Consistent marginals for the spin-1 Heisenberg sawtooth chain

Each cell n ∈ ℤ has spins aₙ and bₙ of length 1 (ħ = 1), and

H = Σₙ [aₙ·bₙ + bₙ·aₙ₊₁ + aₙ·aₙ₊₁].

Bound the ground-state energy per cell, e, by requiring a cluster's density matrix to look translation invariant.

Gaps and percentages come from the printed, rounded numbers, unless stated otherwise.

On the consecutive sites a₁, b₁, a₂, b₂ (written a₁…b₂), sharing each term equally among its copies gives

K = (1/2) (a₁·b₁ + a₂·b₂) + b₁·a₂ + a₁·a₂,

whose translates add up to H. The lowest sectors of K begin at −2 for total spin 0 (3 multiplets), −2.823 for 1 (6) and −(1 + √23)/2 ≈ −2.898 for 2 (6). So e ≥ −2.898 (bounds are verified and rounded outwards). Averaged over translations, the true state has the same reduced density matrix (marginal) on a₁b₁ and a₂b₂, and minimizing ⟨K⟩ under that condition raises the bound to −2.554. To see what matters, each row below requires one more operator to have the same mean on all its copies in the cluster. Each was picked for its gain and simplicity, from up to 13 tried at that step.

operator | copies' means in the previous optimal density matrix | e ≥ | part of the full gain so far
(aₙ·bₙ)² | 1.00, 2.04 | −2.593 | 89%
aₙ·bₙ | 0.46, −0.81 | −2.554 | 100%

The multipliers of these conditions add terms that cancel between translates. Rounded, they give the certificate

K′ = 0.54 a₁·b₁ + 0.46 a₂·b₂ + b₁·a₂ + a₁·a₂ − 0.34 (a₁·b₁)² + 0.34 (a₂·b₂)².

The lowest sectors of K′ begin at −2 for total spin 0, −2.56 for 1 and −2.538 for 2. So e ≥ −2.56. The last row's −2.554 uses the multipliers before rounding, in a separate certificate.

On a₁…a₃, equal shares give −2.5, and equal marginals on a₁b₁a₂ and a₂b₂a₃ give −2.376.

operator | copies' means in the previous optimal density matrix | e ≥ | part of the full gain so far | lost if only this row is dropped (from unrounded values)
aₙ·bₙ | −1.33, −0.58 | −2.487 | 10% | 25%
(aₙ·bₙ)² | 1.00, 1.60 | −2.451 | 40% | 51%
{aₙ·bₙ, bₙ·aₙ₊₁} (anticommutator) | 0.96, 2.29 | −2.406 | 76% | 6%
{aₙ·aₙ₊₁, aₙ₊₁·bₙ} (anticommutator) | −0.72, 0.87 | −2.380 | 97% | 23%
bₙ·aₙ₊₁ | −1.050, −1.117 | −2.378 | 98% | 2%

Rounded, the multipliers of these conditions give

K″ = 0.2 a₁·b₁ + 0.8 a₂·b₂ + 0.57 b₁·a₂ + 0.43 b₂·a₃ + 0.5 a₁·a₂ + 0.5 a₂·a₃ − 0.12 (a₁·b₁)² + 0.12 (a₂·b₂)² − 0.04 {a₁·b₁, b₁·a₂} + 0.04 {a₂·b₂, b₂·a₃} − 0.03 {a₁·a₂, a₂·b₁} + 0.03 {a₂·a₃, a₃·b₂}.

The lowest sectors of K″ begin at −2.385 for total spin 0, −2.375 for 1 and −2.386 for 2. So e ≥ −2.386. The last row's −2.378 uses the multipliers before rounding, and the full −2.376 uses all the conditions, in separate certificates.

Matrix-product states of bond dimension χ give e ≤ −2.222 (χ = 2), −2.279 (χ = 4), −2.3378 (χ = 8), −2.3392 (χ = 16) and −2.3396 (χ = 32). The best product state found has −1.5000, so the correlation energy is about 0.8396. The table's three lower bounds impose no condition, equal means for the terms of H, and equal marginals. The gap from the third to −2.3396 is given relative to the correlation energy.

best cluster tried of each length | states | no condition | terms of H | marginals | gap | time
a₁b₁a₂ | 27 | −3 | −3 | −3 | 79% | 0.4 s
a₁…b₂ | 81 | −2.898 | −2.816 | −2.554 | 26% | 0.08 s
a₁…a₃ | 243 | −2.5 | −2.469 | −2.376 | 4.3% | 0.2 s
a₁…b₃ | 729 | −2.723 | −2.464 | −2.364 | 2.9% | 0.3 s
b₁…b₄ | 2187 | −2.788 | −2.456 | −2.351 | 1.4% | 0.4 s
a₁…b₄ | 6561 | −2.590 | −2.401 | −2.3465 | 0.82% | 7 s

Hence −2.3465 ≤ e ≤ −2.3396. The lower bound comes from the marginals on a₁…b₄, by a separate certificate that is not printed. On a₁…b₄, operators outside H close 89% of the gap left at −2.401.

uncertified mean | optimum on 4 spins | on 8 | trial state
aₙ·bₙ | −0.748 | −1.088 | −1.086
bₙ·aₙ₊₁ | −0.902 | −1.088 | −1.086
aₙ·aₙ₊₁ | −0.902 | −0.170 | −0.167
(aₙ·bₙ)² | 1.469 | 1.612 | 1.617